Ground-state bootstrap of a Kerr oscillator with two- and four-photon driving

A bosonic mode a has, with no cut-off on the number of quanta,
  H = a†²a² − 3a†a − 0.25(a†² + a²) + 0.25(a†⁴ + a⁴).
Bound its lowest eigenvalue E₀ on both sides.

Bounds, including derived ones, are rounded outwards (lower ones down, upper ones up). Widths and growth factors come from the printed numbers, and keep two significant digits.

Means are taken in a ground state, averaged over a → −a and complex conjugation, so they are real. The equation of motion is
  [a, H] = a†³ + 2a†a² − 0.5a† − 3a
For y(m, n) = ⟨a†ᵐaⁿ⟩, stationarity is the recursion
  −n y(m + 3, n − 1) + 2(m − n) y(m + 1, n + 1) + m y(m − 1, n + 3) − 1.5n(n − 1) y(m + 2, n − 2) + 0.5n y(m + 1, n − 1) + (m − n)(m + n − 4) y(m, n) − 0.5m y(m − 1, n + 1) + 1.5m(m − 1) y(m − 2, n + 2) − n(n − 2)(n − 1) y(m + 1, n − 3) + 0.25n(n − 1) y(m, n − 2) − 0.25m(m − 1) y(m − 2, n) + m(m − 2)(m − 1) y(m − 3, n + 1) − 0.25n(n − 3)(n − 2)(n − 1) y(m, n − 4) + 0.25m(m − 3)(m − 2)(m − 1) y(m − 4, n) = 0
Some of its first cases, as ⟨[O, H]⟩ = 0, are
  O = a²: 6⟨a†a³⟩ − ⟨a²⟩ − ⟨a†a⟩ − 0.5 = 0
  O = a†a³: −⟨a⁶⟩ + 7⟨a†²a⁴⟩ + 0.5⟨a⁴⟩ + 9⟨a†a³⟩ − 1.5⟨a†²a²⟩ + 6⟨a²⟩ − 1.5⟨a†a⟩ = 0
  O = a⁴: 8⟨a†a⁵⟩ + 4⟨a†³a³⟩ − 2⟨a†a³⟩ + 18⟨a†²a²⟩ − 3⟨a²⟩ + 24⟨a†a⟩ + 6 = 0
  O = a†a⁵: −⟨a⁸⟩ + 8⟨a†²a⁶⟩ + 5⟨a†⁴a⁴⟩ + 0.5⟨a⁶⟩ + 8⟨a†a⁵⟩ − 2.5⟨a†²a⁴⟩ + 30⟨a†³a³⟩ − 5⟨a†a³⟩ + 60⟨a†²a²⟩ + 30⟨a†a⟩ = 0
No operator lowers the ground energy, so ⟨O†[H, O]⟩ ≥ 0:
  O = a: −⟨a⁴⟩ − 2⟨a†²a²⟩ + 0.5⟨a²⟩ + 3⟨a†a⟩ ≥ 0
  O = a†: ⟨a⁴⟩ + 2⟨a†²a²⟩ − 0.5⟨a²⟩ + ⟨a†a⟩ − 3 ≥ 0
  O = a†a: −4⟨a⁴⟩ + ⟨a²⟩ ≥ 0
  O = a²: −2⟨a†a⁵⟩ − 4⟨a†³a³⟩ − 3⟨a⁴⟩ + ⟨a†a³⟩ + 4⟨a†²a²⟩ + 0.5⟨a²⟩ ≥ 0
  O = a†²: 2⟨a†a⁵⟩ + 4⟨a†³a³⟩ + 7⟨a⁴⟩ − ⟨a†a³⟩ + 20⟨a†²a²⟩ − 2.5⟨a²⟩ + 8⟨a†a⟩ − 8 ≥ 0

For a short certificate, H equals −10 + v†Gv, where the positive pivots of G's Gaussian elimination show that it is a sum of squares:
  v = (a², a†a, a†², 1), G = [0.38, 0.002, 0.25, −0.16; 0.002, 0.45, −0.002, −2.065; 0.25, −0.002, 0.17, −0.086; −0.16, −2.065, −0.086, 9.66], pivots ≈ 0.38, 0.45, 0.0055, 0.12
So E₀ ≥ −10.

By themselves, squares O†O with O above degree 2 add nothing, since their leading terms can't cancel. They count in the rows that impose both ⟨O†O⟩ ≥ 0 and ⟨O†[H, O]⟩ ≥ 0. The table has the least and greatest ⟨H⟩ that the constraints allow, for all O up to a degree, from exactly checked semidefinite duals. The width between them is relative to 1.41, the best upper bound's gain over the best coherent state, whose energy is about −4.562.

constraints | free moments | lower | upper | width | seconds
squares only | 5 | −9.68 | none | — | 0.02
both, degree 2 | 6 | −9.68 | −1.14 | 6.1 | 0.04
both, degree 3 | 8 | −8.67 | −2.17 | 4.6 | 0.06
both, degree 4 | 10 | −6.35 | −2.65 | 2.6 | 0.08
both, degree 5 | 12 | −6.002 | −5.46 | 0.38 | 0.1
both, degree 6 | 14 | −5.97498836 | −5.901 | 0.052 | 0.2
both, degree 7 | 16 | −5.97498835 | −5.9703 | 0.0033 | 0.4
both, degree 8 | 18 | −5.97498835 | −5.97498834 | 7.1×10⁻⁹ | 0.9

A trial state with 70 oscillator states gives E₀ ≤ −5.97498834. With constraints left out at degree 7, and a looser tolerance that alone can cost up to 2×10⁻⁸, each bound's distance from the opposite end of the best interval, [−5.97498835, −5.97498834], grows by the factor in brackets:

restriction | lower | upper
O above degree 2 only annihilates | −8.62 (×2.6×10⁸) | −1.35 (×990)
O above degree 2 has at most one creation operator | −8.24 (×2.3×10⁸) | −2.17 (×810)
⟨O†[H, O]⟩ ≥ 0 only to degree 6, stationarity kept | −5.97498836 (×2.0) | −5.936 (×8.3)
⟨O†O⟩ only to degree 6 | −5.97498836 (×2.0) | −5.936 (×8.3)

With ⟨H⟩ at most the trial state's energy, the constraints bound other means, beside uncertified values.

mean of | certified at degree 7 | an optimum with squares only
a†a | [2.70287, 2.70288] | 4.51
a†²a² | [7.43566, 7.43568] | 15.80
a†² + a² | [0.82687, 0.82688] | 0.47

The best coherent state, rounded to a = 1.3 + 1.2i, gives E₀ ≤ −4.554. On the Fock states |2⟩, |4⟩, |6⟩, |8⟩, |10⟩,
  H = [−4, −0.5√3, 1.5√10, 0, 0; −0.5√3, 0, −0.25√30, √105, 0; 1.5√10, −0.25√30, 12, −0.5√14, 3√35; 0, √105, −0.5√14, 32, −0.75√10; 0, 0, 3√35, −0.75√10, 60],
and the vector (1, 0.17, −0.35, −0.06, 0.09) gives E₀ ≤ −5.81. The ratio ⟨a†²a²⟩/⟨a†a⟩² is in [1.0178, 1.0179], so the quanta are bunched.